The second P° level of three bosons on a centre of charge 8, from its neighbours in Z

Three identical spinless bosons of unit mass and charge −1 move around a fixed charge Z = 8. In the continuum and in atomic units, H = Σᵢ(pᵢ²/2 − 8/rᵢ) + Σᵢ<ⱼ 1/rᵢⱼ. The sector P° has L = 1 and odd parity, with multiplets at E₁ ≤ E₂ ≤ …. Separate calculations give lower bounds on Y = E₁ + E₂ for two other values of the attracting charge Z, and for each two orthonormal trial states whose sums have kinetic energy at most T, ⟨Σ1/rᵢ⟩ at least A and repulsion at most B:
Z | Y ≥ | T | A | B
6 | −67.65455 | 67.65413 | 24.17479 | 9.74050
10 | −199.23517 | 199.23417 | 41.61608 | 17.69254
For Z = 8 it's also known that −63.61802 ≤ E₁ ≤ −63.56719.
What do these prove about E₂ at Z = 8, with no new integrals?

Bounds are rounded outwards (lower ones down, upper ones up), with square roots rounded up and Y/Z² down. Gaps come from the printed bounds.

E₂ isn't a minimum over states, but by Ky Fan's principle Y is a minimum over orthonormal pairs (in one component of each multiplet), so each row gives an upper bound T − 8A + B. Shrinking all lengths by s makes that s²T − s(8A − B), whose least value is −(8A − B)²/(4T).
From Z = 6: 8A − B = 183.65782, so Y ≤ −116.00369 as it stands, and Y ≤ −124.64203 at s ≈ 1.3573.
From Z = 10: 8A − B = 315.23610, so Y ≤ −116.00193 as it stands, and Y ≤ −124.69472 at s ≈ 0.7911.

Without repulsion the sector begins with 1s²2p at −72; 1s²3p at −67.55556, so Y ≥ −(157/72)Z² ≥ −139.55556. Gaps below are measured from −124.69472, relative to the 14.86084 between these two.

1. In lengths 1/Z, H/Z² has a unit attracting charge and a positive repulsion of strength 1/Z. So Y/Z² can only rise as Z falls, and Y ≥ (4/5)² × (−199.23517) ≥ −127.51051, a gap of 19%.
2. A minimum of linear functions of Z is concave, and lies above its chords. As 8 = (1/2)·6 + (1/2)·10, Y ≥ (1/2)(−67.65455) + (1/2)(−199.23517) ≥ −133.44486, a gap of 59%. Even −(157/72)Z² alone would lose (157/72) × 2 × 2 = 8.72 to this chord, against the 8.75 lost here.
3. Likewise Y/Z² is concave in 1/Z. As 1/8 = (3/8)/6 + (5/8)/10, Y ≥ 64[(3/8)(−1.87929306) + (5/8)(−1.99235170)] ≥ −124.79711, a gap of 0.69%.
4. By the dilation above, √(−Y) is a maximum of the linear functions (ZA − B)/(2√T), so it's convex in Z. Then √(−Y) ≤ (1/2) × 8.2252386 + (1/2) × 14.1150689, and Y ≥ −124.77234, a gap of 0.52%.
5. Its slope never exceeds the limit √(157/72), so Z = 6 alone gives √(−Y) ≤ 8.2252386 + 2 × 1.4766705, and Y ≥ −124.96065, a gap of 1.8%.

Thus −124.77234 ≤ Y ≤ −124.69472, by step 4. Subtracting the opposite bounds on E₁ gives −61.20515 ≤ E₂ ≤ −61.07670, and E₂ − E₁ ≥ 2.36204. Uncertified, an interpolation of separate variational energies at Z = 4, 6, 10 and 18 gives Y ≈ −124.72340, and step 4 with those energies as inputs gives −124.77168. So of the gap of 0.07762, about 0.02868 is in the borrowed trial states, 0.04828 in the chord and 0.00066 in the given lower bounds.